Casimir bounds for a Heisenberg magnet on a graph of twelve sites and 15 bonds

Site i has spin sᵢ and spin vector Sᵢ (ħ = 1). Enclose the lowest eigenvalue E₀ of
  (a) H = S₁·S₂ + S₂·S₃ + S₂·S₄ + S₂·S₅ + S₃·S₆ + S₄·S₇ + S₄·S₈ + S₅·S₆ + S₅·S₉ + S₅·S₁₀ + S₇·S₁₁ + S₈·S₁₀ + S₈·S₁₁ + S₁₀·S₁₂ + S₁₁·S₁₂, with spin 3/2 on sites 1, 3, 6, 9 and 11; 1/2 on sites 2, 4, 5, 7, 8, 10 and 12
  (b) H = 3S₁·S₂ + 2S₂·S₃ + S₂·S₄ + 2S₂·S₅ + 3S₃·S₆ + 2S₄·S₇ + 2S₄·S₈ + 2S₅·S₆ + 3S₅·S₉ + S₅·S₁₀ + 2S₇·S₁₁ + 2S₈·S₁₀ + 2S₈·S₁₁ + 2S₁₀·S₁₂ + 2S₁₁·S₁₂, with spin 2 on sites 1, 2, 5 and 9; 3/2 on sites 3, 6 and 8; 1 on sites 4, 7, 10, 11 and 12
  (c) H = S₁·S₂ + S₂·S₃ + S₂·S₄ + S₂·S₅ + S₃·S₆ + S₄·S₇ + S₄·S₈ + S₅·S₆ + S₅·S₉ + S₅·S₁₀ + S₇·S₁₁ + S₈·S₁₀ + S₈·S₁₁ + S₁₀·S₁₂ + S₁₁·S₁₂, with all spins 1/2

Bounds are rounded outwards (lower ones down, upper ones up). Percentages come from the rounded numbers as printed.

(a) Giving each term its own lowest eigenvalue, E₀ ≥ −71/4. Larger blocks can do better, and the addition of angular momenta solves some of them.

If the spins of two groups of sites add up to p ≥ q, the scalar product of their spin vectors is at least −q(p + 1). Allowing stars (a site with some of its neighbours), write H as the sum of the left sides in
  S₃·S₆ ≥ −(3/2)·(5/2) = −15/4
  S₂·(S₁ + S₃ + S₄ + S₅) ≥ −(1/2)·5 = −5/2
  S₅·(S₆ + S₉ + S₁₀) ≥ −(1/2)·(9/2) = −9/4
  S₇·(S₄ + S₁₁) ≥ −(1/2)·3 = −3/2
  S₈·(S₄ + S₁₀ + S₁₁) ≥ −(1/2)·(7/2) = −7/4
  S₁₂·(S₁₀ + S₁₁) ≥ −3/2
So E₀ ≥ −53/4 = −13.25. Allowing bipartite blocks (two groups with every bond between them) gains nothing.

For an upper bound, take the state with
  S₁ + S₃ + S₅ (spin 7/2) and S₂ + S₆ + S₉ (spin 7/2) coupled to spin 0, with scalar product −63/4
  S₄ + S₁₀ + S₁₁ (spin 5/2) and S₇ + S₈ + S₁₂ (spin 3/2) coupled to spin 1 up, with scalar product −21/4 and ⟨S₄ᶻ⟩ = ⟨S₁₀ᶻ⟩ = 7/20, ⟨S₇ᶻ⟩ = ⟨S₈ᶻ⟩ = ⟨S₁₂ᶻ⟩ = −1/4, ⟨S₁₁ᶻ⟩ = 21/20
In a group of sites at its largest spin p, Sᵢ acts as sᵢ/p times the group's spin, and an inner bond gives sᵢsⱼ. The moments follow from a rule: if spins p and q are coupled to total spin S with Sᶻ = S, the first has the mean z component [S(S+1) + p(p+1) − q(q+1)]/(2S + 2). A bond between separate factors of the state gives ⟨Sᵢᶻ⟩⟨Sⱼᶻ⟩. This gives ⟨H⟩ = −27/28 − 27/28 − 9/28 − 81/28 − 7/20 − 7/20 − 27/28 − 27/28 − 21/20 − 7/20 − 21/20 − 7/20 − 21/20 = −1627/140 ≤ −11.6214.

Hence −13.25 ≤ E₀ ≤ −11.6214, a gap of 14% of the trial energy's depth below the spectrum's mean (at 0).

(b) Term by term, E₀ ≥ −457/4.

Allowing stars, write H as the sum of the left sides in
  S₁·S₂ ≥ −2·3 = −6
  2S₃·S₆ ≥ −2·(3/2)·(5/2) = −15/2
  2S₅·S₉ ≥ −2·2·3 = −12
  S₂·(S₁ + S₃) ≥ −2·(9/2) = −9
  S₂·(S₁ + S₃ + S₄ + S₅) ≥ −2·(15/2) = −15
  2S₄·(S₇ + S₈) ≥ −2·1·(7/2) = −7
  S₅·(S₂ + S₆ + S₉ + S₁₀) ≥ −15
  S₆·(S₃ + S₅) ≥ −(3/2)·(9/2) = −27/4
  2S₁₀·(S₈ + S₁₂) ≥ −7
  2S₁₁·(S₇ + S₈ + S₁₂) ≥ −2·1·(9/2) = −9
The shared terms add up: 1 + 1 + 1 = 3 for S₁·S₂; 2 + 1 = 3 for S₃·S₆, S₅·S₉; 1 + 1 = 2 for S₂·S₃, S₂·S₅, S₅·S₆. So E₀ ≥ −377/4 = −94.25. Allowing bipartite blocks gains nothing.

For an upper bound, take the state with
  S₂ + S₆ + S₉ (spin 11/2) and S₁ + S₃ + S₅ (spin 11/2) coupled to spin 0, with scalar product −143/4
  S₇ + S₈ + S₁₂ (spin 7/2) and S₄ + S₁₀ + S₁₁ (spin 3) coupled to spin 1/2 up, with scalar product −27/2 and ⟨S₄ᶻ⟩ = ⟨S₁₀ᶻ⟩ = ⟨S₁₁ᶻ⟩ = −1/3, ⟨S₇ᶻ⟩ = ⟨S₁₂ᶻ⟩ = 3/7, ⟨S₈ᶻ⟩ = 9/14
This gives ⟨H⟩ = 3·(−52/11) + 2·(−39/11) + 2·(−52/11) + 3·(−117/44) + 2·(−9/7) + 2·(−27/14) + 2·(−39/11) + 3·(−52/11) + 2·(−9/7) + 2·(−27/14) + 2·(−27/14) + 2·(−9/7) + 2·(−9/7) ≤ −81.8344.

Hence −94.25 ≤ E₀ ≤ −81.8344, a gap of 15% of the trial energy's depth below the spectrum's mean (at 0).

(c) Term by term, E₀ ≥ −45/4.

Allowing stars, write H as the sum of the left sides in
  S₅·S₉ ≥ −(1/2)·(3/2) = −3/4
  S₂·(S₁ + S₃ + S₄ + S₅) ≥ −(1/2)·3 = −3/2
  S₄·(S₇ + S₈) ≥ −(1/2)·2 = −1
  S₆·(S₃ + S₅) ≥ −1
  S₁₀·(S₅ + S₈ + S₁₂) ≥ −(1/2)·(5/2) = −5/4
  S₁₁·(S₇ + S₈ + S₁₂) ≥ −5/4
So E₀ ≥ −27/4 = −6.75. Allowing bipartite blocks gains nothing.

For an upper bound, take the state with
  S₇ + S₈ + S₁₂ (spin 3/2) and S₄ + S₁₀ + S₁₁ (spin 3/2) coupled to spin 0, with scalar product −15/4
  the singlets S₁·S₂ = S₃·S₆ = S₅·S₉ = −3/4
This gives ⟨H⟩ = −3/4 − 3/4 − 5/12 − 5/12 − 3/4 − 5/12 − 5/12 − 5/12 − 5/12 − 5/12 = −31/6 ≤ −5.1666.

Hence −6.75 ≤ E₀ ≤ −5.1666, a gap of 31% of the trial energy's depth below the spectrum's mean (at 0). Numerically (uncertified) E₀ ≈ −5.9434, so the lower bound has 51% of the slack.